Ground-state bootstrap of an anharmonic well in a magnetic field

A spinless particle of unit mass and charge moves in ℝ², with ħ = 1, in a uniform field B = 2 across the plane. H = ½(p − A)² + V, with A = ½B(−y, x) and
  V = −0.5(x² + y²) − 0.5(x² + y²)² + 0.5x²y² + 0.25(x² + y²)³ + 2(x³ − 3xy²) + x.
Bound the ground energy E₀ on both sides.

Bounds, including those on V and trial energies, are rounded outwards (lower ones down, upper ones up). Widths, growth factors and percentages come from the printed numbers, and keep two significant digits.

Expanded,
  H = 0.5p_x² + 0.5p_y² − xp_y + yp_x + 0.25x⁶ + 0.75x⁴y² + 0.75x²y⁴ + 0.25y⁶ − 0.5x⁴ − 0.5x²y² − 0.5y⁴ + 2x³ − 6xy² + x.
Means are averaged over the symmetry y → −y with complex conjugation. The equations of motion are
  i[H, x] = p_x + y
  i[H, y] = p_y − x
  i[H, p_x] = p_y − 1.5x⁵ − 3x³y² − 1.5xy⁴ + 2x³ + xy² − 6x² + 6y² − 1
  i[H, p_y] = −p_x − 1.5x⁴y − 3x²y³ − 1.5y⁵ + x²y + 2y³ + 12xy
and stationarity gives
  O = y: ⟨p_y⟩ − ⟨x⟩ = 0
  O = p_x: ⟨p_y⟩ − 1.5⟨x⁵⟩ − 3⟨x³y²⟩ − 1.5⟨xy⁴⟩ + 2⟨x³⟩ + ⟨xy²⟩ − 6⟨x²⟩ + 6⟨y²⟩ − 1 = 0
  O = xy: ⟨xp_y⟩ + ⟨yp_x⟩ − ⟨x²⟩ + ⟨y²⟩ = 0
  O = xp_x: ⟨p_x²⟩ + ⟨xp_y⟩ + ⟨yp_x⟩ − 1.5⟨x⁶⟩ − 3⟨x⁴y²⟩ − 1.5⟨x²y⁴⟩ + 2⟨x⁴⟩ + ⟨x²y²⟩ − 6⟨x³⟩ + 6⟨xy²⟩ − ⟨x⟩ = 0
  O = yp_y: ⟨p_y²⟩ − ⟨xp_y⟩ − ⟨yp_x⟩ − 1.5⟨x⁴y²⟩ − 3⟨x²y⁴⟩ − 1.5⟨y⁶⟩ + ⟨x²y²⟩ + 2⟨y⁴⟩ + 12⟨xy²⟩ = 0
No operator lowers the ground energy, so ⟨O†[H, O]⟩ ≥ 0:
  O = x − iy: −⟨xp_y⟩ + ⟨yp_x⟩ + ⟨x²⟩ + ⟨y²⟩ + 1 ≥ 0
  O = p_x + ip_y: −⟨p_x²⟩ − ⟨p_y²⟩ + 1.5⟨x⁵p_y⟩ − 1.5⟨x⁴yp_x⟩ + 3⟨x³y²p_y⟩ − 3⟨x²y³p_x⟩ + 1.5⟨xy⁴p_y⟩ − 1.5⟨y⁵p_x⟩ − 2⟨x³p_y⟩ + ⟨x²yp_x⟩ − ⟨xy²p_y⟩ + 2⟨y³p_x⟩ + 6⟨x²p_y⟩ + 12⟨xyp_x⟩ − 6⟨y²p_y⟩ + ⟨p_y⟩ + 4.5⟨x⁴⟩ + 9⟨x²y²⟩ + 4.5⟨y⁴⟩ − 3.5⟨x²⟩ − 3.5⟨y²⟩ ≥ 0
  O = p_x − ip_y: ⟨p_x²⟩ + ⟨p_y²⟩ − 1.5⟨x⁵p_y⟩ + 1.5⟨x⁴yp_x⟩ − 3⟨x³y²p_y⟩ + 3⟨x²y³p_x⟩ − 1.5⟨xy⁴p_y⟩ + 1.5⟨y⁵p_x⟩ + 2⟨x³p_y⟩ − ⟨x²yp_x⟩ + ⟨xy²p_y⟩ − 2⟨y³p_x⟩ − 6⟨x²p_y⟩ − 12⟨xyp_x⟩ + 6⟨y²p_y⟩ − ⟨p_y⟩ + 4.5⟨x⁴⟩ + 9⟨x²y²⟩ + 4.5⟨y⁴⟩ − 3.5⟨x²⟩ − 3.5⟨y²⟩ ≥ 0
  O = p_x − ix: −⟨p_x²⟩ + ⟨xp_y⟩ − ⟨yp_x⟩ − 1.5⟨x⁶⟩ − 3⟨x⁴y²⟩ − 1.5⟨x²y⁴⟩ + 5.75⟨x⁴⟩ + 5.5⟨x²y²⟩ + 0.75⟨y⁴⟩ − 6⟨x³⟩ + 6⟨xy²⟩ − 3⟨x²⟩ − 0.5⟨y²⟩ + 5⟨x⟩ + 0.5 ≥ 0
  O = p_y − iy: −⟨p_y²⟩ + ⟨xp_y⟩ − ⟨yp_x⟩ − 1.5⟨x⁴y²⟩ − 3⟨x²y⁴⟩ − 1.5⟨y⁶⟩ + 0.75⟨x⁴⟩ + 5.5⟨x²y²⟩ + 5.75⟨y⁴⟩ + 12⟨xy²⟩ − 0.5⟨x²⟩ − 3⟨y²⟩ − 6⟨x⟩ + 0.5 ≥ 0
Products of x and p are Weyl-ordered.

The lowest Landau level and V ≥ −12.19, which a sum of squares proves, give E₀ ≥ −11.19.

By themselves, squares O†O with O above weight 3 add nothing, since their leading terms can't cancel. They count in the rows that impose both ⟨O†O⟩ ≥ 0 and ⟨O†[H, O]⟩ ≥ 0. The weights are 1 for x and y and 3 for each momentum. The table has the least and greatest ⟨H⟩ that the constraints allow, for all O up to a weight, from exactly checked semidefinite duals. The width between them is relative to E₀ − min V ≈ 6.55.

constraints | free moments | lower | upper | width | seconds
squares only | 27 | −6.14 | none | — | 0.02
both, weight 3 | 27 | −6.14 | 1.25 | 1.1 | 0.06
both, weight 4 | 48 | −5.6495 | −0.41 | 0.80 | 0.2
both, weight 5 | 76 | −5.644550 | −1.48 | 0.64 | 0.8
both, weight 6 | 106 | −5.64450940 | −2.32 | 0.51 | 3
both, weight 7 | 148 | −5.64450920 | −2.37 | 0.50 | 14
both, weight 8 | 202 | −5.64450920 | −2.78 | 0.44 | 50

A trial state with 46 oscillator states a mode gives E₀ ≤ −5.64450913. With constraints left out at weight 6, and a looser tolerance that alone can cost up to 7×10⁻⁸, each bound's distance from the opposite end of the best interval, [−5.64450920, −5.64450913], grows by the factor in brackets:

restriction | lower | upper
momenta appear in no product | −5.6511 (×24000) | 0.51 (×1.9)
no product of two momenta | −5.64450990 (×2.9) | −2.10 (×1.1)
no O above weight 3 mixes variables | −5.6458 (×4800) | −0.25 (×1.6)
⟨O†[H, O]⟩ ≥ 0 only to weight 5, stationarity kept | −5.64450954 (×1.5) | −2.22 (×1.0)
⟨O†O⟩ only to weight 5 | −5.6445108 (×6.2) | −2.12 (×1.1)

With ⟨H⟩ at most the trial state's energy, the constraints bound other means, beside uncertified values.

mean of | certified at weight 6 | an optimum with squares only
L = xp_y − yp_x | [3.06974, 3.06975] | 3.02
x² + y² | [3.23898, 3.23899] | 3.28
x | [−1.75184, −1.75183] | −0.38
x² − y² | [3.06815, 3.06816] | 0.53
(x² + y²)² | [11.47888, 11.47891] | 11.18

The trial states (x + iy)ᵐ exp(−(x² + y²)/4v) have energies
  m = 0: 0.25/v − 3.5v² + 12v³ ≤ 0.801 at v = 0.35
  m = 1: 0.5/v − 1 − 10.5v² + 48v³ ≤ 1.012 at v = 0.29
At B = 0, weight 6 and a trial state put the ground energy in [−5.729998, −5.729997], so the diamagnetic shift is in [0.08548780, 0.08548887]. Keeping the zero-field state adds B²⟨x² + y²⟩/8 ≈ 1.62, which is 1800% above the shift's upper bound. In other fields, at weight 6:

B | E₀ | ⟨xp_y − yp_x⟩
1 | [−5.8, −2.4] | [1.22, 1.54]
3 | [−5.6, −2.1] | [3.78, 4.63]
4 | [−5.4, −2.0] | [5.1, 6.3]